Delsarte–Yudin and Cohn–Woo three-point bounds for 29 particles on the sphere S¹⁵ with the Coulomb repulsion 1/r

N = 29 classical particles lie on the unit sphere in ℝ¹⁶, and r is the chord between two. The energy E sums 1/r over all 406 pairs, and E₀ is its minimum.

Bounds are rounded outwards (lower ones down, upper ones up). The percentages that pairs and triples leave or close come from the printed bounds.

With t = x·y = 1 − r²/2, a pair has f(t) = 1/(2 − 2t)^(1/2). The zonal polynomials of S¹⁵ are P₁ = t, P₂ = (16t² − 1)/15, P₃ = (6t³ − t)/5, P₄ = (120t⁴ − 36t² + 1)/85, … By the addition theorem, each structure factor S_k = 1 + (2/29) Σ_pairs P_k(t) is a sum of squares. For h = Σ c_k P_k,
E = 420.5 c₀ − 14.5 h(1) + Σ_pairs (f − h) + 14.5 Σ_(k≥1) c_k S_k,
so E₀ ≥ 420.5 c₀ − 14.5 h(1) if h ≤ f and c₁, c₂, … ≥ 0.

Where should h touch f? The uniform moments are ⟨t^j⟩ = 0, 1/16, 0, … If S₁ to S_m vanished, a particle's 28 partners would have Σ t^j = 29⟨t^j⟩ − 1 = −1, 13/16, −1, … up to j = m. Rule m, the Gauss or Radau quadrature for these sums, puts w partners at each root t of a polynomial. As f's derivatives are nonnegative, its Hermite interpolant there is an h ≤ f. Each has c_k ≥ 0, and proves E₀ ≥ 14.5 Σ w f. The last column is the rule's own 1 + Σ w P_(m+1)(t), which no real configuration can make negative. All entries are calculated from the unrounded t and w.
m | polynomial | t (w) | f(t) | lower bound | S_(m+1)
1 | 28t + 1 | −1/28 (28) | 0.6948 | 282.09 | −0.83
2 | (t + 1)(144t + 1) | −1 (0.81), −0.007 (27.19) | 0.5000, 0.7047 | 283.686 | 0.23
At m = 3, 64t² + 80t + 1 has a root outside (−1, 1). Rule 2 has S₄ = 2.1, S₅ = 0.18, S₆ = 1.7, S₇ = 0.19, S₈ = 1.8, and nothing negative up to k = 14, so by duality those degrees add nothing.

For an explicit h of degree 2, round the nodes to −1, 0, 0 (doubled where h is tangent). Calculated unrounded and shown to 5 decimals, f's divided differences are
order 0: 0.5, 0.70711, 0.70711
order 1: 0.20711, 0.35355
order 2: 0.14645
h = 0.5 + 0.20711(t + 1) + 0.14645(t + 1)t
= 0.70711 + 0.35355t + 0.14645t²
= 0.71626 + 0.35355 P₁ + 0.13729 P₂.
Here f − h = (t + 1)t² f⁽³⁾(ξ)/6 ≥ 0, h(1) = 1.2071 and E₀ ≥ 283.68.

Could real particles follow rule 2? Call its shells A, B. The polynomials ℓ_a = Σ ℓ_ak P_k that are 1 on shell a and 0 on the others are −0.007 − 1.007 P₁, 1.007 + 1.007 P₁. Sums of their products would be uniform averages, so a pair in shell c, at t, would carry 29 Σ ℓ_ak ℓ_bk P_k(t)/n_k − ℓ_a(1)δ_bc − ℓ_b(1)δ_ac triangles with the other sides a and b, where n_k = 1, 16 counts harmonics. The table uses the unrounded t and ℓ.
ab on c | Gram determinant | count
AA on A | −4 | 0.191
AB on A | −1.014 | −0.38
BB on A | −0.0002 | 27.569
AA on B | −1.014 | −0.011
AB on B | −0.0002 | 0.823
BB on B | 1 | 25.366
The count is negative for AB on A and AA on B. The count is positive, although a negative determinant forbids the triangle, for AA on A, BB on A and AB on B.

For three distinct particles x, y, z let u = x·y, v = x·z, p = y·z − uv and q = (1 − u²)(1 − v²). The zonal polynomials of the azimuths about x become Q₀ = 1, Q₁ = p, Q₂ = (15p² − q)/14, Q₃ = (17p³ − 3pq)/14, Q₄ = (323p⁴ − 102p²q + 3q²)/224, Q₅ = (399p⁵ − 190p³q + 15pq²)/224, … Averaged over triples, M_k[i, j] = 27⟨u^i v^j Q_k⟩ + ⟨u^(i+j) (1 − u²)^k⟩ is positive semidefinite, by the same addition theorem, and the Gram determinant requires q ≥ p². A semidefinite program adds this up to total degree D, and interval arithmetic verifies its bound.
D | moments | nearest shells t (w) with w > 0.06, uncertified | lower bound | seconds
4 | 10 | −1 (0.8), −0.02 (16.8), 0.01 (10.4) | 283.706 | 0.07
6 | 22 | −0.97 (0.9), −0.04 (4.5), 1×10⁻⁵ (22.6) | 283.737 | 0.2
8 | 40 | −1 (0.4), −0.97 (0.4), −0.36 (0.4), −0.003 (26.8) | 283.7735 | 0.6
10 | 66 | −1 (0.8), −0.23 (1), 0 (26.3) | 283.7757 | 0.99
12 | 101 | −1 (0.8), −0.23 (1), 0 (26.3) | no gain | 1.6
14 | 146 | −1 (0.8), −0.23 (1), 0 (26.3) | no gain | 2.3

The best of 1000 numerical descents has, numerically, 2 kinds of site (20 + 9). Its pairs lie at t = −1 (×10), −1/2 (×9), 0 (×387), where f = 0.5000, 0.5774, 0.7071. Its verified energy gives 283.7757 ≤ E₀ ≤ 283.8465. Random positions average 294.87, so the correlation energy (the amount that the upper bound saves) is 11.02. Pairs alone leave 1.5% of the correlation energy. Triples close 12.5% of that at D = 4, 31.8% at D = 6, 54.5% at D = 8, 55.9% at D = 10, 55.9% at D = 12 and 55.9% at D = 14, leaving 0.64%.

At D = 8 the gain over pairs (uncertified) falls to 14% without M₁ and 10% without M₂. It stays above 95% without any one of q ≥ p², M₀, M₃ and M₄. At D = 12, S₁ to S₄ are 0, 0.018, 0.25, 2.1 in the relaxed optimum (where 0 means under 10⁻⁴) and 0, 0.034, 0.28, 2.0 in the trial. On the trial, the certificate's slack comes from M₂ (84%), pairs off the contacts (7%), penalized triangles (6%) and smaller terms (3%). No pair's slack can exceed the gap, so interval bounds on it show that a ground state has every r ≥ 0.74.